Bosons with three-body repulsion on the two-leg ladder at fixed chemical potential: moment bootstrap

Each site of the infinite two-leg ladder holds any number of bosons, n = b†b. A site has 2 leg bonds and 1 rung bond.
H = −Σ_leg (b_i†b_j + h.c.) − Σ_rung (b_i†b_j + h.c.) + 6 Σ n_i(n_i − 1) + Σ n_i(n_i − 1)(n_i − 2).
Bound e, the lowest energy per site over all particle numbers.

Bounds and proved ranges are rounded outwards (lower ends down, upper ends up). Gaps come from the rounded bounds.

For a first lower bound, dropping (b_i − b_j)†(b_i − b_j) ≥ 0 from every bond leaves 6n(n − 1) + n(n − 1)(n − 2) − 3n on each site. For n = 0, 1, 2, … this convex function starts 0, −3, 6, 33, so e ≥ −3.

Trial states give the upper bounds −0.973 from a mean-field product with ⟨n⟩ = 0.60 and |⟨b⟩| = 0.64; −1.041 from a product of clusters of 4 sites; −1.061, −1.095, −1.101 and −1.102 from matrix-product states of bond dimension 2, 4, 8 and 12.

The bootstrap works with the moments of a large periodic lattice's ground state, which stays a ground state when averaged over the space group, complex conjugation and the global phase. Let 1 be a neighbour of site 0 across a leg bond and 2 be a neighbour across a rung bond, and average over the choices. Then
e = 6⟨b†²b²⟩ + ⟨b†³b³⟩ − 2⟨b₀†b₁⟩ − ⟨b₀†b₂⟩.
Minimizing this under constraints that the ground state obeys gives a lower bound. For any operators O, the matrix ⟨O†O′⟩ is positive (positivity), and ⟨[H, O]⟩ = 0 (stationarity). As no O can lower the energy, the matrix G(O, O′) = ½⟨O†[H, O′] + O′†[H, O]⟩ is positive too (stability). For example,
G(b, b) = −12⟨b†²b²⟩ − 3⟨b†³b³⟩ + 2⟨b₀†b₁⟩ + ⟨b₀†b₂⟩
G(b†, b†) = 24⟨n⟩ + 21⟨b†²b²⟩ + 3⟨b†³b³⟩ − 2⟨b₀†b₁⟩ − ⟨b₀†b₂⟩
G(n, n) = 2⟨b₀†b₁⟩ + ⟨b₀†b₂⟩
G(b², b²) = −12⟨b†²b²⟩ − 30⟨b†³b³⟩ − 6⟨b†⁴b⁴⟩ + 4⟨b₀†²b₀b₁⟩ + 2⟨b₀†²b₀b₂⟩
G(b†b², b†b²) = −12⟨b†²b²⟩ − 48⟨b†³b³⟩ − 27⟨b†⁴b⁴⟩ − 3⟨b†⁵b⁵⟩ + 4⟨b₀†²b₀b₁⟩ + 2⟨b₀†²b₀b₂⟩ + 2⟨b₀†³b₀²b₁⟩ + ⟨b₀†³b₀²b₂⟩
G(b†², b†²) = 24 + 228⟨n⟩ + 264⟨b†²b²⟩ + 78⟨b†³b³⟩ + 6⟨b†⁴b⁴⟩ − 8⟨b₀†b₁⟩ − 4⟨b₀†b₂⟩ − 4⟨b₀†²b₀b₁⟩ − 2⟨b₀†²b₀b₂⟩
G(b, b†b²) = −12⟨b†²b²⟩ − 18⟨b†³b³⟩ − 3⟨b†⁴b⁴⟩ + 2⟨b₀†²b₀b₁⟩ + ⟨b₀†²b₀b₂⟩

The first rung is positivity for the operators 1, b₀², b₀³, and b, b† and n on site 0 and its 3 neighbours. Later rungs add stationarity and stability, which grow with the moments in use, and these groups of operators with their adjoints (not counting any that the first rung has):
hops (6 operators): b_i†b_j, n_j on bonds at site 0
far (48 operators): b within seven steps
two-step (14 operators): b_i†b_k for two-step paths that contain site 0
cubics (32 operators): b_i, n_i b_i, n_i b_j, b_i†b_j² on the hops' bonds
pairs (13 operators): b_i², b_i b_j there
quartics (19 operators): b_i†²b_i², b_i†²b_i b_j, n_i n_j there
integers: ⟨O†(n₀ − m)(n₀ − m − 1)O′⟩ is positive, for m = 0…3 and O of degree 2 or less
Each dual certificate is checked in interval arithmetic. Its residual is controlled by a priori bounds ⟨b†ᵏbᵏ⟩ ≤ 1.3, 0.32, 0.18, 0.094, … for k = 1, 2, …, which follow from G(bᵏ, bᵏ) ≥ 0.

Each row keeps the earlier constraints. Where there was a choice, the first column shows the gap that each candidate would leave, and the best was taken. Gaps to −1.102 are relative to the size of the best trial state's hopping energy, which is 1.36.
gap if added | added | moments | largest matrix | e ≥ | gap | seconds (other candidates excluded)
– | first rung | 11 | 5 | −3.001 | 140% | 0.01
– | stationarity and stability | 21 | 5 | −3.001 | 140% | 0.02
hops 60%, far 140%, two-step 91%, cubics 28%, pairs 140%, quartics 140%, integers 139%* | cubics | 77 | 20 | −1.478 | 28% | 0.03
hops 21%, far 27%, two-step 23%, pairs 18%, quartics 17%, integers 15% | integers | 84 | 20 | −1.309 | 15% | 0.05
hops 15%, far 11%, two-step 15%, pairs 14%, quartics 15% | far | 228 | 44 | −1.246 | 11% | 0.2
hops 11%, two-step 10%, pairs 10%, quartics 10% | pairs | 269 | 44 | −1.238 | 10% | 0.2
hops 10%, two-step 9.8%, quartics 8.9% | quartics | 302 | 44 | −1.223 | 8.9% | 0.2
hops 8.2%, two-step 8.5% | hops | 358 | 44 | −1.213 | 8.2% | 0.3
– | two-step | 472 | 44 | −1.184 | 6.0% | 0.4
The last rung has 25 stationarity equations. Its gap is 9.9% without stability, 8.8% without quartics, 8.5% without hops, 8.2% without cubics, 8.2% without two-step, 8.1% without far, 6.6% without pairs, 6.5% without integers and 6.1% without stationarity. An asterisk means that the solver stalled short of the optimum, and the entry is the best that was certified with those constraints or some of them.

Some optimal moments of the first and last rungs follow. They are uncertified, and quantities at an optimum use their unrounded values. Extremizing a moment on the last rung, with the energy held below the best trial state's, proves a range for it. A dash marks a first-rung moment that isn't in e.
moment | first rung | last rung | proved range
⟨n⟩ | 1.00 | 0.66 | 0.49 to 0.81
⟨b†²b²⟩ | 0.000 | 0.044 | 0.018 to 0.078
⟨b₀†b₁⟩ | 1.00 | 0.48 | 0.38 to 0.54
⟨b₀†b₂⟩ | 1.00 | 0.49 | 0.34 to 0.56
⟨n₀n₁⟩ | – | 0.36 | 0.16 to 0.59
⟨b†³b³⟩ | 0.0000 | 0.0022 | −0.0001 to 0.0064
The density is strictly between 0 and 1, which excludes a Mott insulator of integer filling. In all, −1.184 ≤ e ≤ −1.102. Fitted to the last rung's moments, the operator A ≈ b₀ + 0.95n₀b₀ − 0.49 Σ_leg b_j − 0.42 Σ_rung b_j + 0.23n₀ Σ_leg b_j + 0.23n₀ Σ_rung b_j − 0.34 Σ_leg n_j b_j − 0.16 Σ_rung n_j b_j has ⟨A†A⟩ = 0.0017 before rounding, against 0.66 for its first term alone, so its square is a nearly tight constraint.

With stationarity, stability, cubics, integers and far added, at other chemical potentials:
coefficient of Σ n | e ≥ | trial state's e | ⟨n⟩
−3 | −3.87 | −3.56 | 0.77 to 1.14
−6 | −7.13 | −6.56 | 0.90 to 1.39